Raising a lower bound with dressed operators: the π electrons of the molecule CN=COC with its C3–O bond stretched to 1.80 Å

The molecule C₃H₇NO (SMILES CN=COC, with its heavy atoms numbered from the left), with its C3–O bond stretched from 1.33 to 1.80 Å. Bond lengths in Å: N–C3 1.26. We keep 4 electrons in 3 atom-centred combinations of RHF/6-31G orbitals, and freeze the other 36. They are 1 = p(N), 2 = p(C3), 3 = p(O).

Let a_p and b_p remove an up and a down electron from orbital p, and E_pq = a_p†a_q + b_p†b_q. Then H = Σ h_pq E_pq + ½ Σ (pq|rs) (E_pq E_rs − δ_qr E_ps) is defined by these rounded integrals, with h_pq = h_qp and (pq|rs) = (qp|rs) = (rs|pq). Any others are set to zero. That can drop small repulsion integrals, apart from their mean field, which we add to h. With that and the rounding, this H is only a model of the active space. Energies are in millihartree.
h11 = −1251, h22 = −1296, h33 = −1676, h12 = −159, h13 = 4, h23 = −43
(11|11) = 735, (11|22) = 353, (11|33) = 188, (22|22) = 615, (22|33) = 270, (33|33) = 773
(12|12) = 6
(11|12) = −16, (11|13) = 5, (11|23) = −4, (22|12) = −9, (22|23) = −5, (33|12) = −3, (33|13) = 4, (33|23) = −7

E₀ is the lowest energy of this finite-basis H for 4 electrons with total spin 0. ⟨H⟩ is linear in the moments γ_pq = ⟨E_pq⟩ and Γ(pq|rs) = ⟨E_pq E_rs⟩ − δ_qr γ_ps, the spin-free one- and two-electron reduced density matrices (RDMs). As H is real, we can take the state to be real, with γ_pq = γ_qp and Γ(pq|rs) = Γ(rs|pq) = Γ(qp|sr). Minimizing ⟨H⟩ over all values of the moments that meet a chosen set of necessary conditions is a semidefinite program, and gives a lower bound (the variational 2-RDM method, or bootstrap).

Our operators are the excitations E_pq, the triplet excitations M_pq = √6 b_p†a_q, the singlet pairs S_pq = b_q a_p + b_p a_q, the triplet pairs T_pq = √6 a_q a_p, the hole pairs S† and T†, and c_p = √2 a_p and c†. The square roots only clear fractions. Averaging a state over all directions of its spin leaves γ and Γ unchanged, so we always do so, for trial states too. Then γ and Γ determine the averages of our operators' products. Normal ordering gives
⟨E_pq†E_rs⟩ = δ_pr γ_qs + Γ(qp|rs)
⟨M_pq†M_rs⟩ = 3δ_pr γ_qs − Γ(qp|rs) − 2Γ(qs|rp)
⟨S_pq†S_rs⟩ = Γ(pr|qs) + Γ(ps|qr)
⟨T_pq†T_rs⟩ = Γ(pr|qs) − Γ(ps|qr)
⟨c_p†c_q⟩ = γ_pq
For holes, replace γ_pq by 2δ_pq − γ_pq, and add 2δ_pq w_rs + 2δ_rs w_pq − δ_ps w_rq − δ_rq w_ps to each Γ(pq|rs), where w = δ − γ.

The N-representability conditions that we impose are:
- Sum rules, two for the number of electrons and one for the total spin: Σ γ_pp = 4, Σ_r Γ(pq|rr) = 3γ_pq and Σ_r Γ(pr|rq) = 0.
- Box bounds: 0 ≤ γ_pp ≤ 2, 0 ≤ Γ(pp|qq) ≤ 4, and any other γ is within ±1 and Γ within ±2.
- ⟨A†A⟩ ≥ 0 for each single operator A above.
- The square O†O has ⟨O†O⟩ ≥ 0 for every real combination O of the operators in a chosen basis, so that their moment matrix ⟨A†B⟩ is positive semidefinite. It has a block for each type of operator, and the constant 1 counts as type E. Complete blocks give the P (S, T), Q (S†, T†) and G (E, M) conditions. With only two holes, Q alone would already be exact.

This H is small enough to diagonalize, so we do that first. To make a trial state, we take the main kets of the exact lowest state, and optimize and round their amplitudes. This trial state, which we don't normalize, gives an upper bound. In its kets, pq creates the singlet pair a_p†b_q† + a_q†b_p†, and pp creates a_p†b_p†.
ψ = 50|12 33⟩ + 37|11 33⟩ + 28|22 33⟩ − 7|13 22⟩ + 6|11 23⟩
Its energy is U ≈ −4093.141, and its correlation energy, counted from the determinant of its most occupied natural orbitals, is 33. The orbitals hold 1.09, 0.93 and 1.98 electrons. By the gap we mean U minus the lower bound, and by a gain or loss a rise or fall of the lower bound. We also solve with complete blocks beforehand, and use that bound and E₀ to judge our progress and decide when to stop.

We start with these operators in the basis:
Complete blocks: S, T†
The bound is then −4203.6.

The solver's cost grows with the size of the moment matrix, so here we add dressed operators: fixed combinations of up to 6 terms, each of which takes only one row. To find candidates, we take the matrix that each block would have if it were complete, as 1 − θ times its value at the minimizer plus θ times its value in ψ. We search it for small submatrices with a negative eigenvalue, and round the lowest eigenvectors of the most promising. There are three ways to use each: imposing only its own square, adding it to the basis as one operator, so that it can mix with the others in its block, and adding each of its terms separately. Each way includes the one before. At each step we try each candidate as one operator, and keep the one that gains most. Afterwards we compare the three ways for the winner and a random sample of the others. Choices are made before rounding, and ties or very near ties are broken arbitrarily. Gains, losses and computed bounds follow from the rounded gaps, so a very small gain or loss shows as zero. Moments, matrix entries, weights and other diagnostics are each rounded from unrounded values, so they can disagree in the last digits, or show as zero when small. Numbers are computed in floating point unless they are called proved. Proved bounds are rounded outwards, and the windows between them come from the printed numbers, as do percentages. By the minimizer we mean the optimal moments, taken near their analytic centre if they aren't unique.

The dual solution is a certificate: it writes ⟨H⟩ as the bound plus nonnegative terms, such as weighted squares. A term's slack is its value in ψ, so the slacks add up to the gap and show where the bound, or ψ, falls short. In a tight certificate, an operator's square can therefore have a large weight only if the operator nearly annihilates ψ. A certificate's split into squares isn't unique, so squares that we quote in different places can come from different splits.

Step 1. The gap is 110.5. We try 19 candidates, and show 6.
Terms with most slack, taking at most one from each block: 68(1 − γ23) has 58; 8.9(2 − Γ(11|23)) has 16.
The minimizer has Γ(11|23) = 2 (0.22 in ψ; coefficient −8 in ⟨H⟩, counting every term with this moment), γ11 = 1.12, γ22 = 1.03, Γ(11|11) = 0.24 and Γ(23|32) = −0.88. For O = E32 − 0.7 E11,
⟨O†O⟩ = [γ22 + Γ(23|32)] + 0.49[γ11 + Γ(11|11)] − 1.4Γ(11|23) = 0.15 + 0.67 − 2.80 = −1.98, against 0.46 in ψ.
θ | O | ⟨O†O⟩ | in ψ | gain from its square | as one operator | as separate terms
0 | E32 − 0.7 E11 | −2.0 | 0.46 | 49.5 | 49.5 | 52.3
0.7 | E32 − 0.8 E11 + 0.6 E12 | −4.2 | 0.11 | 77.8 | 77.8 | 77.9
0 | S33† − 0.7 S12† | −2.6 | 0.67 | 0.2 | 0.2 | 2.7
0.7 | S33† − 0.9 S11† − 0.7 S12† | −6.2 | 0.05 | 4.6 | 4.6 | 19.9
0.7 | T12 − 0.7 T13 + 0.7 T23 | −8.1 | 0.25 | 75.4 | 75.4 | 77.1
0 | c3† + 0.7 c2† | −0.78 | 0.33 | 51.2 | 51.2 | 56.9
We keep E32 − 0.8 E11 + 0.6 E12. The operator E12 − 0.9 E11 takes an electron from the antibonding combination of p(C3) and p(N), φ2 − 0.9φ1 (where φ_p is orbital p), which holds only 0.11 electrons. So its square averages to only 0.25 in ψ, against 1.6 for E12 alone.

If a square averages to −v at the minimizer, forcing it up to zero should raise the bound by about kv²/2, where k is its stiffness. A new operator often gains more than that, since it allows other squares too. One extra solve gives the stiffness of every square: 1/k = gᵀ(∇²Φ)⁻¹g, where g is the gradient of that average with respect to the independent moments, and Φ = −μ Σ log det is the interior-point solver's barrier, summed over the blocks and scalar inequalities, at the central path's point with μ = gap/200. These estimates can be a poor guide, so we leave them out at steps where box bounds account for much of the gap, and out of a step's table if that has an estimate far above the gap.

Step 2. The gap is 32.7. We try 16 candidates, and show 5.
Terms with most slack: the square of S23 − 0.82 S13 + 0.26 S22 − 0.2 S12 + … with weight 60 has 11; the square of S11† with weight 24 has 10; the square of E32 − 0.8 E11 + 0.6 E12 with weight 20 has 2.3.
The off-diagonal moments that lower the minimizer's energy most, relative to ψ, are γ12 = 0.930 (0.899 in ψ; coefficient −318 in ⟨H⟩), γ23 = 0.27 (0.16 in ψ; coefficient −86 in ⟨H⟩), Γ(12|22) = 0.47 (0.39 in ψ; coefficient −18 in ⟨H⟩) and Γ(11|23) = 0.37 (0.22 in ψ; coefficient −8 in ⟨H⟩).
The minimizer has Γ(13|23) = 1.16 (0.00 in ψ; coefficient 0 in ⟨H⟩) and Γ(23|23) = 0.67 (0.00 in ψ; coefficient 0 in ⟨H⟩). For A = E13, B = E23, C = E32 and D = E31,
⟨A†A⟩ = γ33 + Γ(13|31) = 1.01
⟨A†B⟩ = Γ(13|32) = −0.92, ⟨B†B⟩ = γ33 + Γ(23|32) = 0.99
⟨A†C⟩ = Γ(13|23) = 1.16, ⟨B†C⟩ = Γ(23|23) = 0.67, ⟨C†C⟩ = γ22 + Γ(23|32) = 0.14
⟨A†D⟩ = Γ(13|13) = 0.67, ⟨B†D⟩ = Γ(13|23) = 1.16, ⟨C†D⟩ = γ12 + Γ(13|32) = 0.01, ⟨D†D⟩ = γ11 + Γ(13|31) = 0.29
So O = A + B − C − 0.9D has ⟨O†O⟩ = −6.4, against 0.22 in ψ.
θ | O | ⟨O†O⟩ | in ψ | k | kv²/2 | gain from its square | as one operator | as separate terms
0 | E13 + E23 − E32 − 0.9 E31 | −6.4 | 0.22 | 1.6 | 33 | 3.5 | 3.9 | 4.5
0 | E32 − 0.8 E13 − 0.6 E23 | −2.4 | 0.14 | 10 | 29 | 3.4 | 3.6 | 3.9
0 | M31 + 0.8 M23 + 0.7 M13 | −8.5 | 0.39 | 1.2 | 43 | 3.9 | 3.9 | 5.7
0 | S11† + 0.5 S12† | −0.60 | 0.005 | 130 | 23 | 11.2 | 11.2 | 11.2
0 | c2† + c3† + 0.9 c1† | −0.34 | 0.14 | 59 | 3.4 | 3.9 | 3.9 | 4.0
We keep S11† + 0.5 S12†. To see why S11† and S12† go together, note that S11†|22 33⟩ = −S12†|12 33⟩. These kets have amplitudes 28 and 50 in ψ, so they cancel in S11† + 0.56 S12†. Its square averages to 0 in ψ, against 0.43 for S11† alone.

Step 3. The gap is 21.52. We try 21 candidates, and show 5.
Slack in each block or other part of the certificate, leaving out any that rounds to zero: single operators 0.4, E 2.2, S 18.8, S† 0.1.
Terms with most slack: the square of S23 − 0.81 S13 + 0.48 S22 − 0.38 S12 + … with weight 40 has 11; the square of E32 − 0.8 E11 + 0.6 E12 with weight 20 has 2.2.
Off the diagonal, the energy is lowered most by γ23 = 0.30 (0.16 in ψ; coefficient −86 in ⟨H⟩), Γ(23|33) = 0.53 (0.16 in ψ; coefficient −14 in ⟨H⟩) and Γ(11|13) = −0.18 (−0.08 in ψ; coefficient 10 in ⟨H⟩).
The minimizer has Γ(12|31) = −0.64 (−0.25 in ψ; coefficient 0 in ⟨H⟩) and Γ(13|22) = 0.13 (−0.19 in ψ; coefficient 0 in ⟨H⟩). For A = T12, B = T13 and C = T23,
⟨A†A⟩ = Γ(11|22) − Γ(12|21) = 0.00
⟨A†B⟩ = Γ(11|23) − Γ(12|31) = 0.89, ⟨B†B⟩ = Γ(11|33) − Γ(13|31) = 3.19
⟨A†C⟩ = Γ(12|23) − Γ(13|22) = 0.02, ⟨B†C⟩ = Γ(12|33) − Γ(13|32) = 2.54, ⟨C†C⟩ = Γ(22|33) − Γ(23|32) = 2.81
So O = A − 0.5B + 0.4C has ⟨O†O⟩ = −0.64, against 0.084 in ψ.
θ | O | ⟨O†O⟩ | in ψ | k | kv²/2 | gain from its square | as one operator | as separate terms
0 | M31 + 0.7 M23 + 0.6 M13 | −6.9 | 0.31 | 0.81 | 19 | 3.48 | 3.48 | 3.72
0 | S33† − 0.7 S12† | −2.5 | 0.67 | 5.0 | 16 | 2.80 | 3.63 | 3.82
0 | T12 − 0.5 T13 + 0.4 T23 | −0.64 | 0.084 | 100 | 20 | 5.50 | 5.50 | 9.65
0.7 | T12 − 0.4 T13 + 0.3 T23 | −0.54 | 0.049 | 160 | 23 | 6.18 | 6.18 | 9.65
0.7 | c3† + 0.4 c2† + 0.3 c1† | −0.18 | 0.016 | 1500 | 24 | 6.18 | 6.18 | 9.65
We keep T12 − 0.4 T13 + 0.3 T23. The operator T23 − 0.9 T13 takes an electron from the antibonding combination of p(C3) and p(N), φ2 − 0.9φ1, which holds only 0.11 electrons. So its square averages to only 0.47 in ψ, against 2.7 for T23 alone.

Step 4. The gap is 15.34. We try 15 candidates, and show 4.
Slack by part: box bounds 0.1, single operators 1.0, E 1.0, S 12.4, S† 0.2, T 0.6.
Off the diagonal, the energy is lowered most by γ23 = 0.23 (0.16 in ψ; coefficient −86 in ⟨H⟩), Γ(23|33) = 0.41 (0.16 in ψ; coefficient −14 in ⟨H⟩) and γ13 = −0.22 (−0.14 in ψ; coefficient 8 in ⟨H⟩).
The minimizer has γ13 = −0.22 (−0.14 in ψ; coefficient 8 in ⟨H⟩), γ33 = 2 (1.977 in ψ) and γ11 = 1.08. For O = c3† − 0.2 c1†,
⟨O†O⟩ = [2 − γ33] + 0.04[2 − γ11] + 0.4γ13 = 0.000 + 0.037 − 0.088 = −0.051, against 0.0054 in ψ.
θ | O | ⟨O†O⟩ | in ψ | k | kv²/2 | gain from its square | as one operator | as separate terms
0 | M31 + 0.9 M32 − 0.8 M13 − 0.8 M23 | −3.9 | 0.47 | 0.039 | 0.30 | 0.33 | 0.33 | 0.54
0.7 | M31 + M32 − 0.6 M13 − 0.6 M23 − 0.4 M12 | −3.8 | 0.24 | 0.056 | 0.40 | 0.45 | 0.45 | 1.35
0.7 | T12 − 0.2 T13 | −0.14 | 0.010 | 430 | 4.2 | 2.86 | 3.20 | 3.47
0 | c3† − 0.2 c1† | −0.051 | 0.0054 | 2000 | 2.6 | 1.82 | 1.82 | 1.82
We keep T12 − 0.2 T13. Note that T12|13 22⟩ = −T13|12 33⟩. These kets have amplitudes −7 and 50 in ψ, so they cancel in T12 − 0.14 T13. Its square averages to 0.0011 in ψ, against 0.070 for T12 alone.

Step 5. The gap is 12.14. We try 15 candidates, and show 6.
Terms with most slack: the square of S23 − 0.86 S13 − 0.27 S33 − 0.24 S12 + … with weight 32 has 8.0.
The minimizer has Γ(11|22) = 0.849 (0.73 in ψ), Γ(12|22) = 0.365 (0.394 in ψ; coefficient −18 in ⟨H⟩), γ11 = 1.088, γ12 = 0.886, γ22 = 0.97, Γ(12|21) = 0.67 and Γ(22|22) = 0.18. For O = M21 − 0.6 M22,
⟨O†O⟩ = [3γ11 − 2Γ(11|22) − Γ(12|21)] + 0.36[3γ22 − 3Γ(22|22)] − 1.2[3γ12 − 3Γ(12|22)] = 0.896 + 0.853 − 1.876 = −0.127, against 0.080 in ψ.
θ | O | ⟨O†O⟩ | in ψ | k | kv²/2 | gain from its square | as one operator | as separate terms
0.7 | M32 + 0.7 M33 − 0.4 M12 | −1.7 | 0.04 | 0.90 | 1.3 | 1.01 | 1.01 | 1.61
0.7 | M32 − 0.8 M12 + 0.8 M33 + 0.6 M31 − 0.2 M22 | −3.6 | 0.03 | 0.16 | 1.0 | 0.84 | 0.84 | 5.81
0 | M21 + 0.7 M11 | −0.21 | 0.004 | 260 | 5.7 | 4.68 | 4.68 | 4.72
0 | M21 − 0.6 M22 | −0.13 | 0.080 | 200 | 1.7 | 1.84 | 1.84 | 2.25
0 | S22† + 0.6 S12† | −0.25 | 0.027 | 130 | 4.1 | 4.38 | 4.39 | 5.74
0 | c3† + 0.4 c2† + 0.2 c1† | −0.0045 | 0.016 | 11000 | 0.11 | 0.08 | 0.08 | 0.27
We keep M21 + 0.7 M11. The operator M11 + 0.9 M21 puts an electron into the bonding combination of p(N) and p(C3), φ1 + 0.9φ2, which already holds 1.91 electrons. So its square averages to only 0.23 in ψ, against 2.1 for M11 alone.

Step 6. The gap is 7.46. We try 18 candidates, and show 5.
Slack by part: single operators 0.9, M 0.2, S 5.1, S† 0.5, T 0.8.
Terms with most slack: the square of S23 − 0.88 S13 + 0.29 S22 − 0.25 S12 + … with weight 23 has 4.1.
Off the diagonal, the energy is lowered most by γ12 = 0.922 (0.899 in ψ; coefficient −318 in ⟨H⟩), Γ(23|33) = 0.38 (0.16 in ψ; coefficient −14 in ⟨H⟩), Γ(11|13) = −0.20 (−0.08 in ψ; coefficient 10 in ⟨H⟩) and Γ(12|33) = 1.85 (1.79 in ψ; coefficient −6 in ⟨H⟩).
The minimizer has Γ(13|23) = 1.07 (0.00 in ψ; coefficient 0 in ⟨H⟩), Γ(13|13) = 0.75 (0.00 in ψ; coefficient 0 in ⟨H⟩), γ11 = 1.07, γ33 = 2.00, Γ(13|31) = −1.06, Γ(13|32) = −0.91 and Γ(23|32) = −0.93. For O = E31 − 0.7 E23 − 0.6 E13,
⟨O†O⟩ = [γ11 + Γ(13|31)] + 0.49[γ33 + Γ(23|32)] + 0.36[γ33 + Γ(13|31)] − 1.4Γ(13|23) − 1.2Γ(13|13) + 0.84Γ(13|32) = 0.01 + 0.52 + 0.34 − 1.50 − 0.90 − 0.76 = −2.29, against 0.13 in ψ.
θ | O | ⟨O†O⟩ | in ψ | k | kv²/2 | gain from its square | as one operator | as separate terms
0 | E31 − 0.7 E23 − 0.6 E13 | −2.3 | 0.13 | 0.30 | 0.79 | 0.27 | 0.28 | 0.63
0 | S33† − 0.7 S12† − 0.5 S11† − 0.5 S22† | −5.8 | <0.01 | 0.054 | 0.91 | 0.30 | 0.31 | 1.63
0 | S33† − 0.7 S11† − 0.7 S12† | −5.0 | 0.13 | 0.065 | 0.81 | 0.28 | 0.29 | 1.28
0 | T12 − 0.1 T23 | −0.036 | 0.016 | 2400 | 1.6 | 1.11 | 2.10 | 2.10
0.7 | c3† + 0.1 c2† − 0.06 c1† | −0.0091 | 0.00045 | 83000 | 3.4 | 1.72 | 1.72 | 2.10
We keep T12 − 0.1 T23. Note that T12|11 23⟩ = T23|12 33⟩. These kets have amplitudes 6 and 50 in ψ, so they cancel in T12 − 0.12 T23. Its square averages to 0.011 in ψ, against 0.070 for T12 alone.

Step 7. The gap is 5.36. We try 13 candidates, and show 4.
Terms with most slack: the square of S23 − 0.89 S13 + 0.24 S22 − 0.21 S12 + … with weight 20 has 3.6.
The minimizer has Γ(13|23) = 1.08 (0.00 in ψ; coefficient 0 in ⟨H⟩). For A = S33† and B = S12†,
⟨A†A⟩ = 4 − 4γ33 + 2Γ(33|33) = 0
⟨A†B⟩ = 2Γ(13|23) = 2.17, ⟨B†B⟩ = 2 − γ11 − γ22 + Γ(11|22) + Γ(12|21) = 1.31
So O = A − 0.7B has ⟨O†O⟩ = −2.4, against 0.67 in ψ.
θ | O | ⟨O†O⟩ | in ψ | k | kv²/2 | gain from its square | as one operator | as separate terms
0 | E13 + E23 − E31 − E32 | −7.2 | 0.23 | 0.079 | 2.0 | 0.42 | 0.42 | 0.45
0 | M32 + 0.8 M13 + 0.6 M23 | −7.6 | 0.35 | 0.077 | 2.2 | 0.43 | 0.65 | 0.76
0 | S33† − 0.7 S12† | −2.4 | 0.67 | 0.46 | 1.3 | 0.33 | 0.45 | 1.60
0.7 | S33† − 0.8 S11† − 0.6 S12† | −5.1 | 0.03 | 0.14 | 1.8 | 0.43 | 0.43 | 1.60
We keep M32 + 0.8 M13 + 0.6 M23. The operator M23 + 1.1 M13 puts an electron into the bonding combination of p(C3) and p(N), φ2 + 1.1φ1, which already holds 1.91 electrons. So its square averages to only 0.57 in ψ, against 3.2 for M23 alone.

Step 8. The gap is 4.71. We try 14 candidates, and show 4.
The minimizer has Γ(13|13) = 0.04 (0.00 in ψ; coefficient 0 in ⟨H⟩) and γ12 = 0.95 (0.90 in ψ; coefficient −318 in ⟨H⟩). For A = S11†, B = S33† and C = S12†,
⟨A†A⟩ = 4 − 4γ11 + 2Γ(11|11) = 0.56
⟨A†B⟩ = 2Γ(13|13) = 0.08, ⟨B†B⟩ = 4 − 4γ33 + 2Γ(33|33) = 0
⟨A†C⟩ = −2γ12 + 2Γ(11|12) = −0.88, ⟨B†C⟩ = 2Γ(13|23) = 0.04, ⟨C†C⟩ = 2 − γ11 − γ22 + Γ(11|22) + Γ(12|21) = 1.30
So O = A − B + 0.6C has ⟨O†O⟩ = −0.24, against 0.002 in ψ.
θ | O | ⟨O†O⟩ | in ψ | k | kv²/2 | gain from its square | as one operator | as separate terms
0 | M33 + 0.7 M32 + 0.2 M23 | −0.14 | 0.029 | 11 | 0.11 | 0.10 | 0.37 | 3.47
0.7 | M32 + M33 − 0.6 M11 − 0.4 M22 + 0.2 M23 | −0.29 | 0.009 | 3.5 | 0.15 | 0.13 | 0.38 | 3.62
0 | S11† − S33† + 0.6 S12† | −0.24 | 0.002 | 0.39 | 0.01 | 0.02 | 0.02 | 1.42
0 | S11† + 0.7 S12† | −0.041 | 0.027 | 680 | 0.57 | 0.42 | 1.40 | 1.40
We keep S11† + 0.7 S12†.

Step 9. The gap is 3.31. We try 12 candidates, and show 4.
Slack by part: M 0.33, S 2.84, S† 0.04, T 0.10.
Terms with most slack: the square of S23 − 0.88 S13 − 0.37 S12 + 0.37 S22 + … with weight 11 has 2.2.
The minimizer has γ22 = 0.863 (0.93 in ψ), Γ(23|32) = −0.812 (−0.90 in ψ; coefficient 0 in ⟨H⟩), γ11 = 1.16, Γ(11|11) = 0.52, Γ(11|23) = 0.24, Γ(12|31) = −0.27 and Γ(22|33) = 1.700. For O = M32 − 0.1 M11,
⟨O†O⟩ = [3γ22 − 2Γ(22|33) − Γ(23|32)] + 0.01[3γ11 − 3Γ(11|11)] + 0.2[Γ(11|23) + 2Γ(12|31)] = 0.001 + 0.019 − 0.060 = −0.040, against 0.0037 in ψ.
θ | O | ⟨O†O⟩ | in ψ | k | kv²/2 | gain from its square | as one operator | as separate terms
0 | E31 − 0.8 E22 − 0.8 E32 + 0.8 E33 − 0.6 E12 | −0.21 | 0.092 | 31 | 0.68 | 0.59 | 0.66 | 2.15
0 | M32 + 0.8 M33 − 0.5 M11 − 0.5 M21 + 0.1 M23 | −0.44 | 0.002 | 4.9 | 0.47 | 0.44 | 0.85 | 3.15
0 | M21 + 0.9 M11 | −0.073 | 0.053 | 470 | 1.3 | 0.60 | 1.54 | 1.54
0 | M32 − 0.1 M11 | −0.040 | 0.0037 | 1600 | 1.3 | 0.60 | 1.27 | 2.72
We keep M21 + 0.9 M11. The operator M21 + 1.1 M11 puts an electron into the bonding combination of p(C3) and p(N), φ2 + 1.1φ1, which already holds 1.91 electrons. So its square averages to only 0.27 in ψ, against 1.2 for M21 alone.

Step 10. The gap is 1.773. We try 16 candidates, and show 6.
Slack by part: M 0.09, S 1.57, S† 0.01, T 0.10.
Terms with most slack: the square of S23 − 0.92 S13 − 0.44 S12 + 0.35 S22 + … with weight 4.8 has 1.17.
Off the diagonal, the energy is lowered most by Γ(11|13) = −0.15 (−0.08 in ψ; coefficient 10 in ⟨H⟩), Γ(13|33) = −0.21 (−0.14 in ψ; coefficient 8 in ⟨H⟩) and Γ(23|33) = 0.175 (0.156 in ψ; coefficient −14 in ⟨H⟩).
The minimizer has Γ(13|22) = −0.05 (−0.19 in ψ; coefficient 0 in ⟨H⟩), γ11 = 1.095, γ12 = 0.90, γ22 = 0.93, Γ(12|21) = 0.67, Γ(12|22) = 0.39, Γ(12|31) = −0.27, Γ(13|31) = −1.070 and Γ(22|22) = 0.21. For O = E31 + 0.4 E21 − 0.4 E22,
⟨O†O⟩ = [γ11 + Γ(13|31)] + 0.16[γ11 + Γ(12|21)] + 0.16[γ22 + Γ(22|22)] + 0.8Γ(12|31) − 0.8Γ(13|22) − 0.32[γ12 + Γ(12|22)] = 0.025 + 0.282 + 0.182 − 0.216 + 0.040 − 0.413 = −0.100, against 0.040 in ψ.
θ | O | ⟨O†O⟩ | in ψ | k | kv²/2 | gain from its square | as one operator | as separate terms
0 | E31 − 0.8 E22 + 0.5 E33 − 0.3 E12 + 0.3 E21 | −0.33 | 0.033 | 50 | 2.7 | 0.957 | 1.078 | 1.543
0.7 | E31 − 0.7 E22 + 0.4 E33 − 0.3 E12 + 0.3 E21 | −0.31 | 0.012 | 60 | 2.9 | 1.003 | 1.142 | 1.543
0 | E31 + 0.4 E21 − 0.4 E22 | −0.10 | 0.040 | 280 | 1.4 | 0.554 | 0.829 | 0.918
0 | M32 + 0.8 M12 + 0.5 M22 | −0.67 | 0.021 | 6.8 | 1.5 | 0.472 | 1.054 | 1.560
0 | M12 + 0.9 M31 + 0.9 M32 + 0.8 M22 | −1.6 | <0.01 | 1.5 | 1.9 | 0.768 | 0.836 | 1.647
0 | S23† − 0.3 S12† | −0.093 | 0.044 | 180 | 0.78 | 0.393 | 0.839 | 0.839
We keep E31 − 0.7 E22 + 0.4 E33 − 0.3 E12 + 0.3 E21. Note that E22|12 33⟩ = 0.5 E33|12 33⟩. So this ket of ψ is annihilated by E22 − 0.5 E33. Its square averages to 0.33 in ψ, against 1.2 for E22 alone.

Step 11. The gap is 0.631. We try 14 candidates, and show 5.
Terms with most slack: the square of S12 − 0.82 S22 − 0.75 S11 − 0.09 S23 + … with weight 5.4 has 0.14; the square of T12 − 0.13 T13 − 0.03 T23 with weight 145 has 0.11; the square of S13† with weight 3.9 has 0.10.
Off the diagonal, the energy is lowered most by γ23 = 0.161 (0.156 in ψ; coefficient −86 in ⟨H⟩), Γ(11|13) = −0.12 (−0.08 in ψ; coefficient 10 in ⟨H⟩), Γ(11|23) = 0.249 (0.217 in ψ; coefficient −8 in ⟨H⟩) and Γ(12|12) = 0.261 (0.283 in ψ; coefficient 6 in ⟨H⟩).
The minimizer has Γ(12|13) = −0.093 (−0.05 in ψ; coefficient 0 in ⟨H⟩), γ11 = 1.096, γ22 = 0.928, γ33 = 1.976, Γ(11|11) = 0.408, Γ(22|33) = 1.832 and Γ(23|32) = −0.880. For O = S23† + 0.4 S11†,
⟨O†O⟩ = [2 − γ22 − γ33 + Γ(22|33) + Γ(23|32)] + 0.16[4 − 4γ11 + 2Γ(11|11)] + 1.6Γ(12|13) = 0.048 + 0.069 − 0.149 = −0.032, against 0.015 in ψ.
θ | O | ⟨O†O⟩ | in ψ | k | kv²/2 | gain from its square | as one operator | as separate terms
0 | E31 + 0.7 E13 + 0.7 E23 | −1.9 | 0.12 | 0.027 | 0.049 | 0.014 | 0.016 | 0.048
0.7 | M31 − 0.6 M13 − 0.6 M23 | −5.0 | 0.22 | 0.0041 | 0.051 | 0.014 | 0.098 | 0.354
0.7 | S33† + 0.8 S11† + 0.6 S12† | −3.9 | 0.03 | 0.0070 | 0.053 | 0.015 | 0.015 | 0.015
0 | S33† + 0.7 S12† + 0.6 S11† + 0.5 S22† | −4.8 | <0.01 | 0.0050 | 0.058 | 0.015 | 0.015 | 0.221
0 | S23† + 0.4 S11† | −0.032 | 0.015 | 310 | 0.16 | 0.092 | 0.228 | 0.228
We keep S23† + 0.4 S11†. Note that S23†|11 23⟩ = −S11†|22 33⟩. These kets have amplitudes 6 and 28 in ψ, so they cancel in S23† + 0.21 S11†. Its square averages to 0.00001 in ψ, against 0.020 for S23† alone.

Step 12. The gap is 0.403. We try 15 candidates, and show 5.
Terms with most slack: the square of E31 − 0.7 E22 − 0.49 E12 + 0.4 E33 + … with weight 8.9 has 0.18; the square of T12 − 0.12 T13 − 0.03 T23 with weight 144 has 0.11.
The minimizer has Γ(13|23) = −0.86 (0.00 in ψ; coefficient 0 in ⟨H⟩). For A = S33† and B = S12†,
⟨A†A⟩ = 4 − 4γ33 + 2Γ(33|33) = 0
⟨A†B⟩ = 2Γ(13|23) = −1.72, ⟨B†B⟩ = 2 − γ11 − γ22 + Γ(11|22) + Γ(12|21) = 1.37
So O = A + 0.7B has ⟨O†O⟩ = −1.7, against 0.67 in ψ.
θ | O | ⟨O†O⟩ | in ψ | k | kv²/2 | gain from its square | as one operator | as separate terms
0 | E31 + 0.7 E13 + 0.7 E23 | −1.9 | 0.12 | 0.013 | 0.023 | 0.007 | 0.007 | 0.049
0 | M31 − 0.7 M23 − 0.6 M13 | −5.4 | 0.31 | 0.0016 | 0.023 | 0.007 | 0.015 | 0.162
0 | M33 + 0.17 M23 | −0.018 | 0.0019 | 120 | 0.019 | 0.019 | 0.091 | 0.223
0.7 | S33† + 0.8 S11† + 0.6 S12† | −3.9 | 0.03 | 0.0034 | 0.026 | 0.007 | 0.038 | 0.038
0 | S33† + 0.7 S12† | −1.7 | 0.67 | 0.010 | 0.014 | 0.005 | 0.038 | 0.038
We keep M33 + 0.17 M23.

With 12 dressed operators, the bound is −4093.453 and the gap is 0.312. We stop here, because the gap meets our target of 0.326. We did try 12 more candidates, which would have gained up to 0.132, but we leave them out. The operators' squares alone would leave a gap of 5.16, and their separate terms (19 operators) would leave 0.097.
For comparison, a greedy search with up to 12 plain operators picks these, with the gap after each: T12 and T13 → 53.6; T23 → 33.4; S11† and S12† → 12.94; S22† → 2.758; S13† → 1.928; S23† → 0.111; S33† → 0.058.

Completing every block, which gives all of P, Q and G, would leave a gap of 0.058. Adding the T1 and T2 conditions as well, ⟨O†O + OO†⟩ ≥ 0 for every cubic O, would leave 0.058.

The sum-of-squares certificate for the conditions that we chose, rounded to rational numbers and verified in exact arithmetic, proves E₀ ≥ −4093.454. These are some of its main squares:
weight | operator | slack
131 | S11† + 0.56 S12† + … | 0.0001
117 | T12 − 0.13 T13 + … | 0.084
71 | M21 + 0.75 M11 + 0.1 M33 + … | 0.026
22 | S22 − 0.62 S12 − 0.17 S23 + 0.08 S11 + … | 0.081
13 | S11 − 0.75 S12 + 0.14 S13 + … | 0.020
5.6 | E31 − 0.7 E22 + 0.4 E33 − 0.35 E12 + … | 0.069

With the trial state, we have proved −4093.454 ≤ E₀ ≤ −4093.141, a window of 0.313, or 0.95% of ψ's correlation energy. Our earlier diagonalization gave E₀ ≈ −4093.200, so the lower bound is off by 0.254 and the upper by 0.059.